# What squares of pair operators can't prove: two C–C σ bonds and one C–H σ bond of pyridazine

Pyridazine (C₄H₄N₂, SMILES c1ccnnc1, with its heavy atoms numbered from the left). Bond lengths in Å: C1–C2 1.38; C1–C6 1.39; C6–H10 1.08. We keep 6 electrons in 6 localized RHF/6-31G orbitals, and freeze the other 36. Filled in the mean field: 1 = σ(C1–C6), 2 = σ(C1–C2), 3 = σ(C6–H10). Empty: 4 = σ*(C6–H10), 5 = σ*(C1–C6), 6 = σ*(C1–C2). Only the repulsion integrals that round to at least 20 millihartree in size are kept, and the mean field of the others is included in h.

H = Σ h_pq E_pq + ½ Σ (pq|rs) (E_pq E_rs − δ_qr E_ps), where E_pq = a†_p↑ a_q↑ + a†_p↓ a_q↓. It is defined by these rounded integrals, in units of 5 millihartree, with h_pq = h_qp and (pq|rs) = (qp|rs) = (rs|pq). Any others are zero.
h11 = −656, h22 = −581, h33 = −537, h44 = −352, h55 = −418, h66 = −342, h12 = −28, h13 = −25, h14 = −11, h16 = −12, h23 = 7, h24 = −5, h25 = −12, h26 = −49, h34 = −56, h35 = 21, h36 = −5, h45 = 11, h46 = 12, h56 = −3
(11|11) = 148, (11|22) = 83, (11|33) = 82, (11|44) = 83, (11|55) = 134, (11|66) = 86, (22|22) = 149, (22|33) = 44, (22|44) = 45, (22|55) = 86, (22|66) = 135, (33|33) = 140, (33|44) = 130, (33|55) = 85, (33|66) = 46, (44|44) = 131, (44|55) = 86, (44|66) = 46, (55|55) = 131, (55|66) = 89, (66|66) = 133
(14|14) = 4, (15|15) = 30, (16|16) = 4, (25|25) = 4, (26|26) = 30, (34|34) = 32, (35|35) = 4, (45|45) = 4, (56|56) = 5
(11|25) = 6, (11|26) = 18, (11|34) = 21, (11|35) = −7, (22|15) = 19, (22|16) = 6, (22|24) = 5, (22|34) = 7, (22|35) = −4, (33|13) = 4, (33|14) = 5, (33|15) = −19, (33|26) = 6, (33|36) = 5, (44|14) = 4, (44|15) = −19, (44|25) = 4, (44|26) = 6, (44|36) = 4, (55|25) = 4, (55|26) = 20, (55|34) = 22, (55|35) = −5, (66|15) = 20, (66|16) = 4, (66|24) = 5, (66|34) = 7, (66|35) = −4
(14|45) = −4, (15|26) = 8, (15|34) = −8, (16|56) = 4, (25|56) = 4, (35|45) = 4

Proved bounds are rounded outwards, and gaps and percentages come from the printed numbers. Means, estimates and other approximate numbers below are rounded one at a time, so a list of them can miss its exact total in the last digit, and one that shows as zero may just be small.

A lower bound L on the lowest energy E of 6 electrons is proved by writing H − L as a sum of squares |A|² = A†A, plus terms that vanish for 6 electrons. Suppose that each A is a linear combination of annihilators and products of two annihilators, or is the adjoint of one. These are the D and Q conditions on the two-electron density matrix. How high can L be? It can't exceed the mean of H under any linear rule for taking means that gives 1 the mean 1, those vanishing terms the mean 0, and each such square a nonnegative mean, even if no state has those means. The aim is to build such a rule by hand, with as low an energy as possible, and then to find a square of another type that rules it out.

## How pairs couple

The mean-field determinant Φ = |222000⟩ has the energy −2·656 − 2·581 − 2·537 + 148 + 149 + 140 + 4·83 + 4·82 + 4·44 = −2275. Let P_pp = a_p↓ a_p↑ and P_pq = a_q↓ a_p↑ + a_p↓ a_q↑ remove singlet pairs, and let R_pq = (√2 a_q↑ a_p↑, a_q↓ a_p↑ + a_q↑ a_p↓, √2 a_q↓ a_p↓) remove a triplet pair. Write P12 for P_pq with p = 1 and q = 2, and so on. Each of these operators with p ≠ q is √2 times a normalized one.

H moves a normalized pair from the filled orbitals i, j to the empty orbitals a, b with the amplitude (ia|jb) + (ib|ja) for a singlet and (ia|jb) − (ib|ja) for a triplet, except that each doubly occupied orbital brings a factor 1/√2. Where that factor occurs once, we use 0.7, which keeps the numbers rational and just shrinks that excitation by 1%.

| singlet from | to 44 | to 45 | to 46 | to 55 | to 56 | to 66 |
| --- | --- | --- | --- | --- | --- | --- |
| 11 | 4 | 0 | 0 | 30 | 0 | 4 |
| 12 | 0 | 0 | 0 | 0 | 8 | 0 |
| 13 | 0 | −8 | 0 | 0 | 0 | 0 |
| 22 | 0 | 0 | 0 | 4 | 0 | 30 |
| 23 | 0 | 0 | 0 | 0 | 0 | 0 |
| 33 | 32 | 0 | 0 | 4 | 0 | 0 |

| triplet from | to 45 | to 46 | to 56 |
| --- | --- | --- | --- |
| 12 | 0 | 0 | 8 |
| 13 | 8 | 0 | 0 |
| 23 | 0 | 0 | 0 |

## A density matrix that no state has

In a real state, each excitation with the amplitude t has to be paid for with a probability t² of being excited. But pair operators can't tell whether several excitations share the same probability. Choose some filled orbitals and as many empty ones, and let Ω be Φ with all the electrons of the first moved into the second. Match the pairs in the first set one-to-one with those in the second, singlets with singlets and triplets with triplets, and let χ be the sum of those pair excitations of Φ, each with the sign that lowers the energy. Then take means with
ρ = (|Φ⟩⟨Φ| + t |χ⟩⟨Φ| + t |Φ⟩⟨χ| + t² |Ω⟩⟨Ω|)/(1 + t²).
With two or more orbitals in each set, this isn't a positive operator. But if A removes two electrons, with the vectors of coefficients x on the chosen filled pairs and y on the chosen empty ones, then |AΦ| ≥ |x|, |AΩ| ≥ |y| and |⟨Aχ|AΦ⟩| ≤ |x||y|. So the mean of |A|² is at least (|x| − t|y|)²/(1 + t²) ≥ 0. The same holds if A adds two, with x and y exchanged, and operators that add or remove one electron don't see χ at all. With v = −⟨χ|H|Φ⟩, which is the sum of the sizes of the matched amplitudes with each triplet counted three times, and Δ for the energy of Ω above Φ, the mean of H lies (2tv − t²Δ)/(1 + t²) below that in Φ. The best t makes this √(Δ²/4 + v²) − Δ/2. Of the choices that empty just one orbital, the table has only the main ones.

| emptied | filled | v for the best matching | Δ | lowering |
| --- | --- | --- | --- | --- |
| 1 | 5 | 30 | 467 | 1.92 |
| 2 | 6 | 30 | 474 | 1.89 |
| 3 | 4 | 32 | 361 | 2.81 |
| 12 | 45 | 30 | 1187 | 0.76 |
| 12 | 46 | 4 + 30 = 34 | 1041 | 1.11 |
| 12 | 56 | 30 + 8 + 30 + 3·8 = 92 | 947 | 8.85 |
| 13 | 45 | 30 + 8 + 32 + 3·8 = 94 | 836 | 10.44 |
| 13 | 46 | 4 + 32 = 36 | 982 | 1.32 |
| 13 | 56 | 30 | 1168 | 0.77 |
| 23 | 45 | 4 + 32 = 36 | 969 | 1.34 |
| 23 | 46 | 30 + 32 = 62 | 831 | 4.60 |
| 23 | 56 | 30 + 4 = 34 | 1013 | 1.14 |
| 123 | 456 | 30 + 8 + 8 + 30 + 32 + 3·8 + 3·8 = 156 | 1312 | 18.29 |

The best choice has Ω = |000222⟩ and
χ = (−P55†P11 − 0.5 P56†P12 + 0.5 P45†P13 − P66†P22 − P44†P33 − 0.5 R56†·R12 − 0.5 R45†·R13) Φ.
The best t is the unrounded lowering divided by v, so take t = 0.12. The mean of H is then −2275 − 18.5472/1.0144 ≤ −2293.28, and no proof from these squares can give a higher L.

For comparison, diagonalizing gives E ≈ −2282.59, and solving the semidefinite program shows that the best such proof gives L ≈ −2295.49 (both computed, not proved). So the true correlation energy is about 7.59, these squares allow 20.49, and ρ accounts for 83% of the difference.

## Looking for a square that it makes negative

The flaw in ρ is that one rare event, Ω, supports many excitations at once. An operator that undoes one electron's excitation can see that, because it meets every pair excitation that this electron is part of. So try squares of A + Σ c B, where A is E_ia, or the spin vector S_ia = ½ a_i† σ a_a with σ the Pauli matrices, and each B is an excitation E_bj or S_bj. Here i and j are among the orbitals that Ω empties, and a and b among those that it fills. Leaving out the factor 1/(1 + t²), the mean of |E_ia|² is 2t², from Ω, that of |E_bj|² is 2, from Φ, and that of E_ia†E_bj is t m, where m = ⟨χ|E_ai E_bj|Φ⟩. Different B have no cross terms. The best coefficients are therefore c = −t m/2, and leave (2 − Σ m²/2) t². For spin vectors, with m = ⟨χ|S_ai·S_bj|Φ⟩, each 2 becomes 1.5.

| A | m | lowest mean, divided by t² |
| --- | --- | --- |
| E15 | −2 with E51, −4 with E62, 4 with E43 | −16.00 |
| E24 | none | 2.00 |
| E26 | −4 with E51, −2 with E62 | −8.00 |
| E34 | 4 with E51, −2 with E43 | −8.00 |
| E36 | none | 2.00 |
| S24 | none | 1.50 |
| S36 | none | 1.50 |

The lowest mean is exactly zero for the other choices of A, which are E14, E16, E25, E35, S14, S15, S16, S25, S26, S34 and S35.

So ρ fails the G condition. Take the square |E15 + 0.12 E51 + 0.24 E62 − 0.24 E43|². Its values in Φ, between Φ and χ, and in Ω are 0.2592, −2.16 and 2, so its mean is
(0.2592 − 4.32 t + 2 t²)/(1 + t²) ≈ −0.23.
A square can't have a negative mean in any state, so no state, pure or mixed, has the one- and two-electron density matrices of ρ.

## What such squares add to the proof

A square can raise L only if it is negative under every rule that reaches L, and it stays useful in a tight proof only if it is nearly zero in the true ground state. These can pull apart, so beside each of the most negative ones, up to five in all, try the same operators with the coefficients that make it smallest in the ground state. The last column is the rise in the best L when that one square is allowed too (computed, not proved).

| operator to square | mean with ρ | mean in the ground state | rise in L |
| --- | --- | --- | --- |
| E15 + 0.12 E51 + 0.24 E62 − 0.24 E43 | −0.227 | 0.186 | 0.83 |
| E15 + 0.06 E51 + 0.03 E62 − 0.03 E43 | −0.046 | 0.000 | 4.16 |
| E26 + 0.24 E51 + 0.12 E62 | −0.114 | 0.097 | 0.96 |
| E26 + 0.03 E51 + 0.06 E62 | −0.020 | 0.000 | 2.52 |
| E34 − 0.24 E51 + 0.12 E43 | −0.114 | 0.092 | 0.89 |
| E34 − 0.03 E51 + 0.09 E43 | −0.025 | 0.000 | 3.05 |

## Result

It is proved that squares of pair operators alone can't give a bound above −2293.28 for this Hamiltonian, which is about 53 millihartree below the computed E. With all the squares in the last table they would give about −2288.61, and with every square of a one-electron operator (the full G condition) about −2282.88.

# The same method for two C–C σ bonds and one C–H σ bond of pyridazine with its C6–H10 bond stretched to 1.95 Å

Pyridazine (C₄H₄N₂, SMILES c1ccnnc1, with its heavy atoms numbered from the left), with its C6–H10 bond stretched from 1.08 to 1.95 Å. Bond lengths in Å: C1–C2 1.38; C1–C6 1.39. We keep 6 electrons in 6 localized RHF/6-31G orbitals, and freeze the other 36. Filled in the mean field: 1 = σ(C1–C6), 2 = σ(C1–C2), 3 = σ(C6–H10). Empty: 4 = σ*(C6–H10), 5 = σ*(C1–C6), 6 = σ*(C1–C2). Only the repulsion integrals that round to at least 20 millihartree in size are kept, and the mean field of the others is included in h.

H = Σ h_pq E_pq + ½ Σ (pq|rs) (E_pq E_rs − δ_qr E_ps), where E_pq = a†_p↑ a_q↑ + a†_p↓ a_q↓. It is defined by these rounded integrals, in units of 5 millihartree, with h_pq = h_qp and (pq|rs) = (qp|rs) = (rs|pq). Any others are zero.
h11 = −633, h22 = −572, h33 = −407, h44 = −359, h55 = −395, h66 = −331, h12 = −27, h13 = −8, h14 = 6, h15 = −11, h16 = −11, h23 = 18, h24 = −1, h25 = −12, h26 = −46, h34 = −69, h35 = 21, h36 = 5, h45 = 14, h46 = 11, h56 = −3
(11|11) = 148, (11|22) = 82, (11|33) = 69, (11|44) = 73, (11|55) = 134, (11|66) = 85, (22|22) = 148, (22|33) = 40, (22|44) = 41, (22|55) = 87, (22|66) = 134, (33|33) = 98, (33|44) = 98, (33|55) = 69, (33|66) = 41, (44|44) = 105, (44|55) = 73, (44|66) = 42, (55|55) = 132, (55|66) = 89, (66|66) = 132
(14|14) = 4, (15|15) = 30, (16|16) = 4, (25|25) = 4, (26|26) = 30, (34|34) = 34, (45|45) = 4, (56|56) = 5
(11|14) = −6, (11|23) = −4, (11|25) = 6, (11|26) = 18, (11|34) = 25, (11|35) = −7, (22|13) = −4, (22|14) = −5, (22|15) = 18, (22|16) = 6, (22|24) = 8, (22|34) = 10, (22|35) = −5, (22|36) = −4, (33|13) = 5, (33|14) = 6, (33|15) = −13, (33|24) = −4, (33|26) = 5, (33|36) = 4, (44|13) = 4, (44|14) = 5, (44|15) = −15, (44|24) = −4, (44|26) = 5, (44|36) = 4, (55|14) = −5, (55|23) = −4, (55|25) = 4, (55|26) = 20, (55|34) = 25, (55|35) = −6, (55|46) = 4, (66|13) = −4, (66|14) = −5, (66|15) = 19, (66|16) = 4, (66|24) = 7, (66|34) = 10, (66|35) = −5, (66|36) = −4
(13|15) = −4, (15|26) = 8, (15|34) = −8, (16|56) = 4, (25|56) = 4

A lower bound L on the lowest energy E of 6 electrons is proved by writing H − L as a sum of squares |A|² = A†A, plus terms that vanish for 6 electrons. Suppose that each A is a linear combination of annihilators and products of two annihilators, or is the adjoint of one.

## How pairs couple

The mean-field determinant Φ = |222000⟩ has the energy −2·633 − 2·572 − 2·407 + 148 + 148 + 98 + 4·82 + 4·69 + 4·40 = −2066.

| singlet from | to 44 | to 45 | to 46 | to 55 | to 56 | to 66 |
| --- | --- | --- | --- | --- | --- | --- |
| 11 | 4 | 0 | 0 | 30 | 0 | 4 |
| 12 | 0 | 0 | 0 | 0 | 8 | 0 |
| 13 | 0 | −8 | 0 | 0 | 0 | 0 |
| 22 | 0 | 0 | 0 | 4 | 0 | 30 |
| 23 | 0 | 0 | 0 | 0 | 0 | 0 |
| 33 | 34 | 0 | 0 | 0 | 0 | 0 |

| triplet from | to 45 | to 46 | to 56 |
| --- | --- | --- | --- |
| 12 | 0 | 0 | 8 |
| 13 | 8 | 0 | 0 |
| 23 | 0 | 0 | 0 |

## A density matrix that no state has

Of the choices that empty just one orbital, the table has only the main ones.

| emptied | filled | v for the best matching | Δ | lowering |
| --- | --- | --- | --- | --- |
| 3 | 4 | 34 | 115 | 9.30 |
| 12 | 45 | 30 | 963 | 0.93 |
| 12 | 46 | 4 + 30 = 34 | 863 | 1.34 |
| 12 | 56 | 30 + 8 + 30 + 3·8 = 92 | 948 | 8.85 |
| 13 | 45 | 30 + 8 + 34 + 3·8 = 96 | 587 | 15.30 |
| 13 | 46 | 4 + 34 = 38 | 735 | 1.96 |
| 13 | 56 | 30 | 1044 | 0.86 |
| 23 | 45 | 4 + 34 = 38 | 721 | 2.00 |
| 23 | 46 | 30 + 34 = 64 | 589 | 6.87 |
| 23 | 56 | 30 | 914 | 0.98 |
| 123 | 456 | 30 + 8 + 8 + 30 + 34 + 3·8 + 3·8 = 158 | 1063 | 22.99 |

The best choice has Ω = |000222⟩ and
χ = (−P55†P11 − 0.5 P56†P12 + 0.5 P45†P13 − P66†P22 − P44†P33 − 0.5 R56†·R12 − 0.5 R45†·R13) Φ.
The best t is the unrounded lowering divided by v, so take t = 0.15. The mean of H is then −2066 − 23.4825/1.0225 ≤ −2088.96, and no proof from these squares can give a higher L.

For comparison, diagonalizing gives E ≈ −2080.28, and solving the semidefinite program shows that the best such proof gives L ≈ −2093.47 (both computed, not proved). So the true correlation energy is about 14.28, these squares allow 27.47, and ρ accounts for 66% of the difference.

## Looking for a square that it makes negative

| A | m | lowest mean, divided by t² |
| --- | --- | --- |
| E15 | −2 with E51, −4 with E62, 4 with E43 | −16.00 |
| E24 | none | 2.00 |
| E26 | −4 with E51, −2 with E62 | −8.00 |
| E34 | 4 with E51, −2 with E43 | −8.00 |
| E36 | none | 2.00 |
| S24 | none | 1.50 |
| S36 | none | 1.50 |

The lowest mean is exactly zero for the other choices of A, which are E14, E16, E25, E35, S14, S15, S16, S25, S26, S34 and S35.

So ρ fails the G condition. Take the square |E15 + 0.15 E51 + 0.3 E62 − 0.3 E43|². Its values in Φ, between Φ and χ, and in Ω are 0.405, −2.7 and 2, so its mean is
(0.405 − 5.4 t + 2 t²)/(1 + t²) ≈ −0.35.
A square can't have a negative mean in any state, so no state, pure or mixed, has the one- and two-electron density matrices of ρ.

## What such squares add to the proof

The last column is the rise in the best L when that one square is allowed too (computed, not proved).

| operator to square | mean with ρ | mean in the ground state | rise in L |
| --- | --- | --- | --- |
| E15 + 0.15 E51 + 0.3 E62 − 0.3 E43 | −0.352 | 0.302 | 1.37 |
| E15 + 0.06 E51 + 0.03 E62 − 0.03 E43 | −0.051 | 0.000 | 2.59 |
| E26 + 0.3 E51 + 0.15 E62 | −0.176 | 0.164 | 0.17 |
| E26 + 0.03 E51 + 0.06 E62 | −0.018 | 0.000 | 0.18 |
| E34 − 0.3 E51 + 0.15 E43 | −0.176 | 0.181 | 0.32 |
| E34 − 0.03 E51 + 0.28 E43 | 0.000 | 0.002 | 0.00 |

## Result

It is proved that squares of pair operators alone can't give a bound above −2088.96 for this Hamiltonian, which is about 43 millihartree below the computed E. With all the squares in the last table they would give about −2090.28, and with every square of a one-electron operator (the full G condition) about −2080.60.

# The same method for two C–C σ bonds and one C–H σ bond of pyridazine with its C6–H10 bond stretched to 2.30 Å

Pyridazine (C₄H₄N₂, SMILES c1ccnnc1, with its heavy atoms numbered from the left), with its C6–H10 bond stretched from 1.08 to 2.30 Å. Bond lengths in Å: C1–C2 1.38; C1–C6 1.39. We keep 6 electrons in 6 localized RHF/6-31G orbitals, and freeze the other 36. Filled in the mean field: 1 = σ(C1–C6), 2 = σ(C1–C2), 3 = σ(C6–H10). Empty: 4 = σ*(C6–H10), 5 = σ*(C1–C6), 6 = σ*(C1–C2). Only the repulsion integrals that round to at least 20 millihartree in size are kept, and the mean field of the others is included in h.

H = Σ h_pq E_pq + ½ Σ (pq|rs) (E_pq E_rs − δ_qr E_ps), where E_pq = a†_p↑ a_q↑ + a†_p↓ a_q↓. It is defined by these rounded integrals, in units of 5 millihartree, with h_pq = h_qp and (pq|rs) = (qp|rs) = (rs|pq). Any others are zero.
h11 = −623, h22 = −570, h33 = −374, h44 = −350, h55 = −389, h66 = −331, h12 = −27, h13 = −4, h14 = 8, h15 = −13, h16 = −11, h23 = 20, h24 = −2, h25 = −12, h26 = −45, h34 = −71, h35 = 22, h36 = 9, h45 = 16, h46 = 5, h56 = −4
(11|11) = 147, (11|22) = 82, (11|33) = 65, (11|44) = 70, (11|55) = 133, (11|66) = 84, (22|22) = 148, (22|33) = 38, (22|44) = 40, (22|55) = 87, (22|66) = 134, (33|33) = 89, (33|44) = 91, (33|55) = 65, (33|66) = 39, (44|44) = 97, (44|55) = 70, (44|66) = 41, (55|55) = 132, (55|66) = 89, (66|66) = 132
(13|13) = 4, (14|14) = 4, (15|15) = 29, (25|25) = 4, (26|26) = 30, (34|34) = 35, (45|45) = 4, (56|56) = 5
(11|14) = −7, (11|23) = −5, (11|25) = 6, (11|26) = 18, (11|34) = 27, (11|35) = −8, (11|46) = 4, (22|13) = −5, (22|14) = −6, (22|15) = 18, (22|16) = 6, (22|24) = 9, (22|34) = 10, (22|35) = −6, (22|36) = −5, (33|13) = 4, (33|14) = 5, (33|15) = −11, (33|24) = −4, (33|26) = 5, (44|13) = 4, (44|14) = 5, (44|15) = −14, (44|24) = −4, (44|26) = 5, (55|14) = −6, (55|23) = −4, (55|25) = 4, (55|26) = 20, (55|34) = 27, (55|35) = −6, (55|46) = 4, (66|13) = −5, (66|14) = −5, (66|15) = 19, (66|16) = 4, (66|24) = 8, (66|34) = 11, (66|35) = −6, (66|36) = −4
(13|14) = 4, (13|15) = −4, (15|26) = 8, (15|34) = −8, (15|45) = −4, (16|56) = 4, (25|56) = 4

A lower bound L on the lowest energy E of 6 electrons is proved by writing H − L as a sum of squares |A|² = A†A, plus terms that vanish for 6 electrons. Suppose that each A is a linear combination of annihilators and products of two annihilators, or is the adjoint of one.

## How pairs couple

The mean-field determinant Φ = |222000⟩ has the energy −2·623 − 2·570 − 2·374 + 147 + 148 + 89 + 4·82 + 4·65 + 4·38 − 2·4 = −2018.

| singlet from | to 44 | to 45 | to 46 | to 55 | to 56 | to 66 |
| --- | --- | --- | --- | --- | --- | --- |
| 11 | 4 | 0 | 0 | 29 | 0 | 0 |
| 12 | 0 | 0 | 0 | 0 | 8 | 0 |
| 13 | 0 | −8 | 0 | 0 | 0 | 0 |
| 22 | 0 | 0 | 0 | 4 | 0 | 30 |
| 23 | 0 | 0 | 0 | 0 | 0 | 0 |
| 33 | 35 | 0 | 0 | 0 | 0 | 0 |

| triplet from | to 45 | to 46 | to 56 |
| --- | --- | --- | --- |
| 12 | 0 | 0 | 8 |
| 13 | 8 | 0 | 0 |
| 23 | 0 | 0 | 0 |

## A density matrix that no state has

Of the choices that empty just one orbital, the table has only the main ones.

| emptied | filled | v for the best matching | Δ | lowering |
| --- | --- | --- | --- | --- |
| 3 | 4 | 35 | 84 | 12.67 |
| 12 | 45 | 29 | 936 | 0.90 |
| 12 | 46 | 4 + 30 = 34 | 840 | 1.37 |
| 12 | 56 | 29 + 8 + 30 + 3·8 = 91 | 945 | 8.68 |
| 13 | 45 | 29 + 8 + 35 + 3·8 = 96 | 549 | 16.30 |
| 13 | 46 | 35 | 693 | 1.76 |
| 13 | 56 | 29 | 1012 | 0.83 |
| 23 | 45 | 4 + 35 = 39 | 688 | 2.20 |
| 23 | 46 | 30 + 35 = 65 | 558 | 7.47 |
| 23 | 56 | 30 | 899 | 1.00 |
| 123 | 456 | 29 + 8 + 8 + 30 + 35 + 3·8 + 3·8 = 158 | 1021 | 23.89 |

The best choice has Ω = |000222⟩ and
χ = (−P55†P11 − 0.5 P56†P12 + 0.5 P45†P13 − P66†P22 − P44†P33 − 0.5 R56†·R12 − 0.5 R45†·R13) Φ.
The best t is the unrounded lowering divided by v, so take t = 0.15. The mean of H is then −2018 − 24.4275/1.0225 ≤ −2041.88, and no proof from these squares can give a higher L.

For comparison, diagonalizing gives E ≈ −2035.74, and solving the semidefinite program shows that the best such proof gives L ≈ −2050.31 (both computed, not proved). So the true correlation energy is about 17.74, these squares allow 32.31, and ρ accounts for 42% of the difference.

## Looking for a square that it makes negative

| A | m | lowest mean, divided by t² |
| --- | --- | --- |
| E15 | −2 with E51, −4 with E62, 4 with E43 | −16.00 |
| E24 | none | 2.00 |
| E26 | −4 with E51, −2 with E62 | −8.00 |
| E34 | 4 with E51, −2 with E43 | −8.00 |
| E36 | none | 2.00 |
| S24 | none | 1.50 |
| S36 | none | 1.50 |

The lowest mean is exactly zero for the other choices of A, which are E14, E16, E25, E35, S14, S15, S16, S25, S26, S34 and S35.

So ρ fails the G condition. Take the square |E15 + 0.15 E51 + 0.3 E62 − 0.3 E43|². Its values in Φ, between Φ and χ, and in Ω are 0.405, −2.7 and 2, so its mean is
(0.405 − 5.4 t + 2 t²)/(1 + t²) ≈ −0.35.
A square can't have a negative mean in any state, so no state, pure or mixed, has the one- and two-electron density matrices of ρ.

## What such squares add to the proof

The last column is the rise in the best L when that one square is allowed too (computed, not proved).

| operator to square | mean with ρ | mean in the ground state | rise in L |
| --- | --- | --- | --- |
| E15 + 0.15 E51 + 0.3 E62 − 0.3 E43 | −0.352 | 0.298 | 1.86 |
| E15 + 0.06 E51 + 0.03 E62 − 0.03 E43 | −0.051 | 0.000 | 0.57 |
| E26 + 0.3 E51 + 0.15 E62 | −0.176 | 0.164 | 0.01 |
| E26 + 0.03 E51 + 0.06 E62 | −0.018 | 0.000 | 0.00 |
| E34 − 0.3 E51 + 0.15 E43 | −0.176 | 0.247 | 0.00 |
| E34 − 0.02 E51 + 0.37 E43 | 0.072 | 0.004 | 0.00 |

## Result

It is proved that squares of pair operators alone can't give a bound above −2041.88 for this Hamiltonian, which is about 31 millihartree below the computed E. With all the squares in the last table they would give about −2048.41, and with every square of a one-electron operator (the full G condition) about −2036.05.